The saturation field of a Heisenberg magnet on a graph of seven sites and nine bonds

Site i has spin sᵢ and spin vector Sᵢ (ħ = 1). When −BΣᵢ Sᵢᶻ is added, the fully polarized state is a ground state exactly when B ≥ B*. Enclose B* for
  (a) H = 2S₁·S₂ + 2S₁·S₃ + S₁·S₄ + 2S₂·S₃ + S₂·S₄ + S₃·S₄ + S₄·S₅ + S₅·S₆ + S₅·S₇, with spin 1 on sites 1, 2, 3 and 5; 1/2 on sites 4, 6 and 7
  (b) H = S₁·S₂ + S₁·S₃ + S₁·S₄ + S₂·S₃ + S₂·S₄ + S₃·S₄ + S₄·S₅ + S₅·S₆ + S₅·S₇, with all spins 1/2
  (c) H = S₁·S₂ + S₁·S₃ + S₁·S₄ + S₂·S₃ + S₂·S₄ + S₃·S₄ + S₄·S₅ + S₅·S₆ + S₅·S₇, with spin 1/2 on sites 1, 2, 3, 4 and 5; 1 on sites 6 and 7
  (d) H = 2S₁·S₂ + 2S₁·S₃ + 3S₁·S₄ + 2S₂·S₃ + 3S₂·S₄ + 3S₃·S₄ + S₄·S₅ + 2S₅·S₆ + 2S₅·S₇, with all spins 1/2

Bounds are rounded outwards (lower ones down, upper ones up). Percentages come from the rounded numbers as printed.

(a) Put nᵢ = sᵢ − Sᵢᶻ ≥ 0 and let J be the couplings. Counted from the polarized state, the energy is Σ Jnᵢnⱼ + Σ (B − Σⱼ Jsⱼ)nᵢ plus the transverse exchange. With |A|² = A†A, that exchange is the cross part of W/2, where
  W = (1/11)|S₅⁺ + 11S₆⁺|² + (1/11)|S₅⁺ + 11S₇⁺|² + (1/583)|11S₄⁺ + 53S₅⁺|² + (1/2)|2S₁⁺ + 2S₂⁺ + 2S₃⁺ + S₄⁺|² + (455/106)|S₄⁺|².
The rest of W is Σ κᵢSᵢ⁻Sᵢ⁺, and Sᵢ⁻Sᵢ⁺ = nᵢ(2sᵢ + 1 − nᵢ) ≤ 2sᵢnᵢ. Both W and Σ Jnᵢnⱼ are nonnegative and can be dropped. So no number of flips lowers the energy once B ≥ Σⱼ Jsⱼ + κᵢsᵢ at every site:
site | Σⱼ Jsⱼ | κᵢ | field
1 | 9/2 | 2 | 13/2
2 | 9/2 | 2 | 13/2
3 | 9/2 | 2 | 13/2
4 | 4 | 11/53 + 1/2 + 455/106 = 5 | 13/2
5 | 3/2 | 1/11 + 1/11 + 53/11 = 5 | 13/2
6 | 1 | 11 | 13/2
7 | 1 | 11 | 13/2
So B* ≤ 13/2.

One magnon, made by Σ uᵢSᵢ⁻, lowers the energy if B < Σ Jsᵢsⱼ(uᵢ − uⱼ)²/Σ sᵢuᵢ². With u = (1, 0, −1, 0, 0, 0, 0),
  B* ≥ [5·1² + 2·2²]/[2·1²] = 13/2 = 6.5. The bounds meet, so B* = 13/2 = 6.5.

(b) Now
  W = (1/18)|2S₅⁺ + 9S₆⁺|² + (1/18)|2S₅⁺ + 9S₇⁺|² + (1/666)|18S₄⁺ + 37S₅⁺|² + (1/10)|5S₁⁺ + 2S₂⁺ + 2S₃⁺ + 2S₄⁺|² + (3/70)|7S₂⁺ + 2S₃⁺ + 2S₄⁺|² + (1/42)|9S₃⁺ + 2S₄⁺|² + (77/222)|S₄⁺|².
It is enough that B reach these fields:
site | Σⱼ Jsⱼ | κᵢ | field
1 | 3/2 | 5/2 | 11/4
2 | 3/2 | 2/5 + 21/10 = 5/2 | 11/4
3 | 3/2 | 2/5 + 6/35 + 27/14 = 5/2 | 11/4
4 | 2 | 18/37 + 2/5 + 6/35 + 2/21 + 77/222 = 3/2 | 11/4
5 | 3/2 | 2/9 + 2/9 + 37/18 = 5/2 | 11/4
6 | 1/2 | 9/2 | 11/4
7 | 1/2 | 9/2 | 11/4
So B* ≤ 11/4.

With u = (−2, −2, −2, 7, −4, 1, 1),
  B* ≥ [(3/4)·9² + (1/4)·11² + (1/2)·5²]/[(3/2)·2² + (1/2)·7² + (1/2)·4² + 1²] = 207/79 ≥ 2.6202.

Hence 2.6202 ≤ B* ≤ 2.75, a gap of 5.0% of the lower bound. Numerically (uncertified) B* ≈ 2.6309, so the upper bound has 92% of the slack.

(c) Now
  W = (1/44)|4S₅⁺ + 11S₆⁺|² + (1/44)|4S₅⁺ + 11S₇⁺|² + (1/374)|22S₄⁺ + 17S₅⁺|² + (1/14)|7S₁⁺ + 2S₂⁺ + 2S₃⁺ + 2S₄⁺|² + (5/126)|9S₂⁺ + 2S₃⁺ + 2S₄⁺|² + (5/198)|11S₃⁺ + 2S₄⁺|² + (247/374)|S₄⁺|².
It is enough that B reach these fields:
site | Σⱼ Jsⱼ | κᵢ | field
1 | 3/2 | 7/2 | 13/4
2 | 3/2 | 2/7 + 45/14 = 7/2 | 13/4
3 | 3/2 | 2/7 + 10/63 + 55/18 = 7/2 | 13/4
4 | 2 | 22/17 + 2/7 + 10/63 + 10/99 + 247/374 = 5/2 | 13/4
5 | 5/2 | 4/11 + 4/11 + 17/22 = 3/2 | 13/4
6 | 1/2 | 11/4 | 13/4
7 | 1/2 | 11/4 | 13/4
So B* ≤ 13/4.

With u = (1, 1, 1, −4, 6, −1, −1),
  B* ≥ [(3/4)·5² + (1/4)·10² + 7²]/[(7/2)·1² + (1/2)·4² + (1/2)·6²] = 371/118 ≥ 3.1440.

Hence 3.1440 ≤ B* ≤ 3.25, a gap of 3.4% of the lower bound. Numerically B* ≈ 3.1604, so the upper bound has 85% of the slack.

(d) Now
  W = (1/11)|2S₅⁺ + 11S₆⁺|² + (1/11)|2S₅⁺ + 11S₇⁺|² + (1/880)|11S₄⁺ + 80S₅⁺|² + (1/6)|6S₁⁺ + 2S₂⁺ + 2S₃⁺ + 3S₄⁺|² + (1/12)|8S₂⁺ + 2S₃⁺ + 3S₄⁺|² + (1/20)|10S₃⁺ + 3S₄⁺|² + (13/80)|S₄⁺|².
It is enough that B reach these fields:
site | Σⱼ Jsⱼ | κᵢ | field
1 | 7/2 | 6 | 13/2
2 | 7/2 | 2/3 + 16/3 = 6 | 13/2
3 | 7/2 | 2/3 + 1/3 + 5 = 6 | 13/2
4 | 5 | 11/80 + 3/2 + 3/4 + 9/20 + 13/80 = 3 | 13/2
5 | 5/2 | 4/11 + 4/11 + 80/11 = 8 | 13/2
6 | 1 | 11 | 13/2
7 | 1 | 11 | 13/2
So B* ≤ 13/2.

With u = (−2, −2, −2, 6, −1, 0, 0),
  B* ≥ [(9/4)·8² + (1/4)·7² + 1²]/[(3/2)·2² + (1/2)·6² + (1/2)·1²] = 629/98 ≥ 6.4183.

Hence 6.4183 ≤ B* ≤ 6.5, a gap of 1.3% of the lower bound. Numerically B* ≈ 6.4372, so the upper bound has 77% of the slack.